Extinction rate of two strains with mutation

Each site of an infinite chain is empty (0) or holds a particle (of strain A or B). Strings of adjacent sites change as follows:
A → 0 at rate 1
B → 0 at rate 0.5
A → B at rate 0.25
B → A at rate 2
A0 → AA and 0A → AA at rate 0.25 each
B0 → BB and 0B → BB at rate 1 each
AB → AA and BA → AA at rate 0.5 each
Bound the gap α above the empty state: the supremum of the rates at which the mean particle number decays exponentially from every finite start.

Bounds are rounded outwards (lower ones down, upper ones up). The percentage width comes from the printed bounds.

Let [w] count the occurrences of a pattern w, with * for any site, and let a prime denote the expected rate of change. Empty sites can be eliminated, as in [A0] = [A] − [AA] − [AB]. Then
[A]′ = −0.75[A] + 2[B] − 0.5[AA] + 0.25[AB] + 0.25[BA]
[B]′ = 0.25[A] − 0.5[B] − 1.5[AB] − 1.5[BA] − 2[BB]
[AA]′ = 0.5[A] − 3[AA] + 2.25[AB] + 2.25[BA] + 0.5[A*A] − 0.5[AAA] + 0.5[ABA]
[AB]′ = 0.25[AA] − 4.25[AB] + 2[BB] + 1.25[A*B] − 1.25[AAB] − 0.5[ABA] − 0.75[ABB]
[BA]′ = 0.25[AA] − 4.25[BA] + 2[BB] − 0.5[ABA] + 1.25[B*A] − 1.25[BAA] − 0.75[BBA]
[BB]′ = 2[B] − 0.75[AB] − 0.75[BA] − 7[BB] − 0.5[ABB] + 2[B*B] − 2[BAB] − 0.5[BBA] − 2[BBB]

Lower bounds. These equations need not close. It is enough to find a combination F, at least a multiple of the particle number, with F′ ≤ −γF in every finite configuration; then α ≥ γ.
- F = 3[A] + 10[B] has F′ = 0.25[A] + [B] − 1.5[AA] − 14.25[AB] − 14.25[BA] − 20[BB]. On the configurations A, B, AA, AB, BA, BB, −F′/F is −0.08, −0.10, 0.17, 1.00, 1.00, 0.90. In general −F′ + 0.1F = 0.05[A] + 1.5[AA] + 14.25[AB] + 14.25[BA] + 20[BB] ≥ 0, which does not show decay.
- F = 16[A] + 30[B] − 5[AA] − 10[AB] − 10[BA] − 15[BB] = 11[A] + 15[B] + 5[0A] + 10[0B] + 5[B0] has F′ = −7[A] − 13[B] + 2[AA] + 1.5[AB] + 1.5[BA] + 5[BB] − 2.5[A*A] − 12.5[A*B] + 2.5[AAA] + 12.5[AAB] + 7.5[ABA] + 15[ABB] − 12.5[B*A] − 30[B*B] + 12.5[BAA] + 30[BAB] + 15[BBA] + 30[BBB]. On the configurations A, B, AA, AB, BA, BB, −F′/F is 0.44, 0.43, 0.44, 0.51, 0.51, 0.47. In general −F′ − 0.43F = 0.12[A] + 0.1[B] + 0.15[AA] + 0.3[AB] + 0.3[BA] + 1.45[BB] + 2.5[0BA] + 2.5[A0A] + 12.5[A0B] + 2.5[AB0] + 12.5[B0A] + 30[B0B] ≥ 0, so α ≥ 0.43.

Upper bounds. Ending the process once its particles span more than 2 sites only speeds the decay. The shapes A, B, AA, AB, BA, BB then have the generator G = [[−1.75,0.25,0.5,0,0,0], [2,−4.5,0,0,0,2], [2,0,−3,0.25,0.25,0], [0.5,1,2.5,−5.5,0,0.25], [0.5,1,2.5,0,−5.5,0.25], [0,1,0,2,2,−7]]. The vector f = (5, 5, 6, 5, 5, 4) has −Gf = (4.5, 4.5, 5.5, 4, 4, 3) ≤ 0.917f, so α ≤ 0.917. Widths 1, 2, 3, 5, 7 with f optimized give 1.58, 0.898, 0.672, 0.524, 0.487 (the last in 2 s).

An F with F′ ≥ −γF likewise gives α ≤ γ. Linear programs over the patterns up to each length, verified in integers, give:
length | α ≥ | α ≤ | seconds
1 | fails (≈ −0.093) | 0.956 | 0.2
2 | 0.444 | 0.628 | 0.2
3 | 0.467 | 0.540 | 0.3
4 | 0.471 | 0.505 | 0.9
5 | 0.471 | 0.488 | 11

So 0.471 ≤ α ≤ 0.487, a width of 3.3% of the upper bound. Of the lengths tried, 2 is the first to prove exponential extinction.